A lower bound from an effective Hamiltonian: one C=C bond of para-xylylene with its C5–C6 bond stretched to 1.90 Å

para-xylylene (C₈H₈, SMILES C=C1C=CC(=C)C=C1, with its heavy atoms numbered from the left), with its C5–C6 bond stretched from 1.35 to 1.90 Å. We keep 4 electrons in 4 localized RHF/6-31G orbitals, and freeze the other 52. Filled in the mean field: 1 = σ(C5–C6), 2 = π(C5–C6). Empty: 3 = π*(C5–C6), 4 = σ*(C5–C6).
H = Σ h_pq E_pq + ½ Σ (pq|rs) (E_pq E_rs − δ_qr E_ps), where E_pq = a†_p↑ a_q↑ + a†_p↓ a_q↓. It is defined by these rounded integrals, in millihartree, with h_pq = h_qp and (pq|rs) = (qp|rs) = (rs|pq). Any others are small, and are set to zero.
h11 = −1881, h22 = −1376, h33 = −1255, h44 = −1393, h14 = 4, h23 = 7
(11|11) = 572, (11|22) = 394, (11|33) = 418, (11|44) = 557, (22|22) = 352, (22|33) = 369, (22|44) = 403, (33|33) = 424, (33|44) = 442, (44|44) = 584
(12|12) = 37, (13|13) = 21, (14|14) = 160, (23|23) = 122, (24|24) = 20, (34|34) = 30
(11|14) = 13, (11|23) = 6, (22|14) = −10, (22|23) = −15, (33|14) = 34, (33|23) = 32, (44|14) = 6
(12|13) = 5, (12|24) = −3, (12|34) = 30, (13|24) = 19, (13|34) = 8, (14|23) = 109, (24|34) = 1

The aim is a lower bound on the lowest singlet level of one symmetry from a small matrix. The search is for the few configurations that have to be treated exactly. The exact low levels and their states were computed first, by diagonalization. No proof relies on them, but they were used to pose the problem, and help to choose the symmetry, where to start, which bounds to try or keep and when to stop. A ket such as |2ud0⟩ is the normalized, spin-adapted configuration with those occupations n1, n2, …, where u and d are single electrons that raise and lower the running spin by ½ (Condon–Shortley phases, creators in orbital order). Numbers are shown rounded, so 0.00 need not be exactly zero, and bounds are rounded outwards. Any number whose inputs aren't all shown comes from unrounded values, and a list of the lowest or largest may stop within a tie.

Setting up
Every term of H conserves the parity of n2 + n3. E₁ ≤ E₂ ≤ … are the levels of H on the 12 singlet configurations of 4 electrons with n2 + n3 even.
Measure energies from ⟨2200|H|2200⟩ = 2h11 + 2h22 + (11|11) + (22|22) + 4(11|22) − 2(12|12) = −2·1881 − 2·1376 + 572 + 352 + 4·394 − 2·37 = −4088. The mean field of |2200⟩, F_pq = h_pq + Σ_r n_r [(pq|rr) − ½(pr|rq)], has F11 = −558, F22 = −273, F33 = 176 and F44 = 347, with the rest at most 1 in size.
The lowest diagonal energies:
  |2200⟩ at 0
  ⟨2ud0|H|2ud0⟩ = F33 − F22 − (22|33) + 2(23|23) = 176 + 273 − 369 + 2·122 = 324 (π → π*)
  ⟨2020|H|2020⟩ = 2F33 − 2F22 + (22|22) + (33|33) − 4(22|33) + 2(23|23) = 2·176 + 2·273 + 352 + 424 − 4·369 + 2·122 = 442 (π² → π*²)
  ⟨2002|H|2002⟩ = 2F44 − 2F22 + (22|22) + (44|44) − 4(22|44) + 2(24|24) = 2·347 + 2·273 + 352 + 584 − 4·403 + 2·20 = 604 (π² → σ*²)

Round 1
Gershgorin's theorem, with positive weights w, comes from a square (w_g c_f ± w_f c_g)² in the amplitudes of each two coupled configurations. Outside a chosen model space, it puts H above the diagonal matrix G_f = H_ff − R_f/w_f, with R_f = Σ |H_fg| w_g over the others outside. If the model space has m configurations, then by min-max level m + 1 is at least the lowest row G_f.
Take |2200⟩ as the model space. To reach a target t, start at w = 1 and keep raising each weight to the first whole number above R_f/(H_ff − t).
Take the target t = −100, the best for the fold below of ten that were tried, each raised by bisection as far as limited weights allow. Two rows fall short, needing 700/424 = 1.7 for |2ud0⟩ and 639/542 = 1.2 for |2020⟩. The weights settle at 2 for |2ud0⟩, |2020⟩, |udud⟩ and |uudd⟩; 1 elsewhere. For example:
  |2ud0⟩: 324 − (199 to |u02d⟩ + 188 to |u20d⟩ + 457 to 6 others)/2 = −98
Let i and j run over a model space, and on the span of the other configurations let H be at least a diagonal matrix with entries b_f > e. Completing the square in their amplitudes folds them into the effective Hamiltonian M_ij = H_ij − Σ_f H_if H_fj/(b_f − e) (Löwdin's partitioning). As H − e has no more negative eigenvalues than M − e, and M falls as e rises, level k is at least the lesser of e and M's k-th eigenvalue.
Fold into |2200⟩, with b_f = G_f and e = −221. This e is a round value near the best one, which was found numerically. The largest terms:
  |2020⟩: coupling 122; H_ff = 442, b_f − e = 192
  |uudd⟩: coupling 156; H_ff = 860.5, b_f − e = 389
  |udud⟩: coupling −128; H_ff = 671.5, b_f − e = 440
  |0202⟩: coupling 160; H_ff = 1058, b_f − e = 592
Then:
  M11 = 0 − 122²/192 − 156²/389 − 160²/592 − … = −221.7
So E₁ ≥ −221.7.
A configuration with the coupling v to M's eigenvector costs the bound v²/(b_f − e), against a second-order estimate of v²/(H_ff − e). Moving it into the model space should save about the difference, but moving in a low configuration may instead raise every b_f.
Candidates:
  |2ud0⟩: H_ff = 324, v = −1.4, cost 0.016, estimate 0.004
  |2020⟩: H_ff = 442, v = 122, cost 77, estimate 22
  |uudd⟩: H_ff = 860.5, v = 156, cost 62, estimate 22.5
Moving in each one, with a new scan of the targets for each:
  |2ud0⟩, with t = 150: E₁ ≥ −200
  |2020⟩, with t = 0.6 H_ff − 280: E₁ ≥ −170
  |uudd⟩, with t = 40: E₁ ≥ −145

Round 2
Take |2200⟩ and |uudd⟩ as the model space.
Take the target t = 40. Two rows fall short, needing 659/284 = 2.3 for |2ud0⟩ and 450/402 = 1.1 for |2020⟩. The weights settle at 7 for |2ud0⟩; 4 for |u20d⟩; 3 for |2020⟩ and |u02d⟩; 2 for |udud⟩ and |0ud2⟩; 1 elsewhere. For example:
  |2ud0⟩: 324 − (188·4 to |u20d⟩ + 199·3 to |u02d⟩ + 601 to 5 others)/7 = 45
Fold into |2200⟩ and |uudd⟩, with b_f = G_f and e = −145. The largest terms:
  |2ud0⟩: couplings −1.4, 40; H_ff = 324, b_f − e = 190
  |2020⟩: couplings 122, 189; H_ff = 442, b_f − e = 218
  |udud⟩: couplings −128, −209; H_ff = 671.5, b_f − e = 400
  |0202⟩: couplings 160, 189; H_ff = 1058, b_f − e = 851
  |0022⟩: couplings 0, 156; H_ff = 1508, b_f − e = 350
Then:
  M11 = 0 − 122²/218 − 128²/400 − 160²/851 − … = −140.9
  M22 = 860.5 − 189²/218 − 209²/400 − 156²/350 − … = 448.4
  M12 = 155.9 − 122·189/218 − 128·209/400 − 160·189/851 + … = −49.1
M's lower triangle:
  |2200⟩: −140.9
  |uudd⟩: −49.1, 448.4
Its eigenvalues are −145.0 and 452.5. So E₁ ≥ −145.
The eigenvector for E₁ is (1.00, 0.08). Candidates:
  |2ud0⟩: H_ff = 324, v = 1.9, cost 0.019, estimate 0.008
  |2020⟩: H_ff = 442, v = 137, cost 86, estimate 32
  |u20d⟩: H_ff = 668, v = −0.30, cost 0.000, estimate 0.000
  |udud⟩: H_ff = 671.5, v = −145, cost 52, estimate 26
  |0202⟩: H_ff = 1058, v = 175, cost 36, estimate 25
Moving in each pair, with a new scan of the targets for each:
  |2ud0⟩ and |2020⟩, with t = 480: E₁ ≥ −90.0
  |2ud0⟩ and |u20d⟩, with t = 290: E₁ ≥ −102.0
  |2ud0⟩ and |udud⟩, with t = 320: E₁ ≥ −86.3
  |2ud0⟩ and |0202⟩, with t = 290: E₁ ≥ −93.9
  |2020⟩ and |u20d⟩, with t = 190: E₁ ≥ −97.1
  |2020⟩ and |udud⟩, with t = 80: E₁ ≥ −87.1
  |2020⟩ and |0202⟩, with t = −10: E₁ ≥ −93.8
  |u20d⟩ and |udud⟩, with t = 170: E₁ ≥ −99.2
  |u20d⟩ and |0202⟩, with t = 0.3 H_ff + 30: E₁ ≥ −119.1
  |udud⟩ and |0202⟩, with t = −40: E₁ ≥ −103.4

Round 3
Take |2200⟩, |uudd⟩, |2ud0⟩ and |udud⟩ as the model space.
Take the target t = 320. One row falls short, needing 336/122 = 2.8 for |2020⟩. The weights settle at 3 for |2020⟩; 1 elsewhere. For example:
  |2020⟩: 442 − (160 to |0022⟩ + 109 to |u02d⟩ + 67 to 2 others)/3 = 330
Fold into |2200⟩, |uudd⟩, |2ud0⟩ and |udud⟩, with b_f = G_f and e = −86.3. The largest terms:
  |2020⟩: couplings 122, 189, 65, −49; H_ff = 442, b_f − e = 416
  |u20d⟩: couplings 0, −3.7, 188, 7.8; H_ff = 668, b_f − e = 408
  |u02d⟩: couplings 0, 49, 199, −34; H_ff = 1114, b_f − e = 449
  |0202⟩: couplings 160, 189, 0, −49; H_ff = 1058, b_f − e = 933
  |0ud2⟩: couplings 0, 45, 160, −11; H_ff = 1386, b_f − e = 1010
  |0022⟩: couplings 0, 156, 0, −128; H_ff = 1508, b_f − e = 799
Then:
  M11 = 0 − 122²/416 − 160²/933 − 20²/520 − … = −64.6
  M22 = 860.5 − 189²/416 − 189²/933 − 156²/799 − … = 695.3
  M33 = 324 − 199²/449 − 188²/408 − 160²/1010 − … = 113.6
  M44 = 671.5 − 128²/799 − 49²/416 − 41²/520 − … = 634.3
  M12 = 155.9 − 122·189/416 − 160·189/933 + 20·33/520 + … = 70.4
M's lower triangle:
  |2200⟩: −64.6
  |uudd⟩: 70.4, 695.3
  |2ud0⟩: −20.3, −16.5, 113.6
  |udud⟩: −108.0, −142.9, −17.8, 634.3
Its eigenvalues are −86.3, 114.6, 522.4 and 827.9. So E₁ ≥ −86.3.

A trial state for E₁
Let ψ be the normalized lowest state in a trial space of selected configurations, with the mean μ (an upper bound), the residual r = (H − μ)ψ and the variance σ² = |r|². Select |2200⟩, |uudd⟩, |2ud0⟩ and |udud⟩. Then μ = −40.1 and σ² = 26700. Here ψ = 0.98|2200⟩ − 0.14|uudd⟩ + 0.14|udud⟩ + 0.03|2ud0⟩.
The largest |r| are 124 on |0202⟩, 89 on |2020⟩ and 39 on |0022⟩. Add all above 50, and then any whose new residuals are above it, which takes the trial space from four to seven configurations. Then μ = −76.76 and σ² = 1060.

Result
So E₁ lies in [−86.3, −76.7], a window of 9.6. Diagonalization gives E₁ = −78.03 and E₂ = 208 (computed).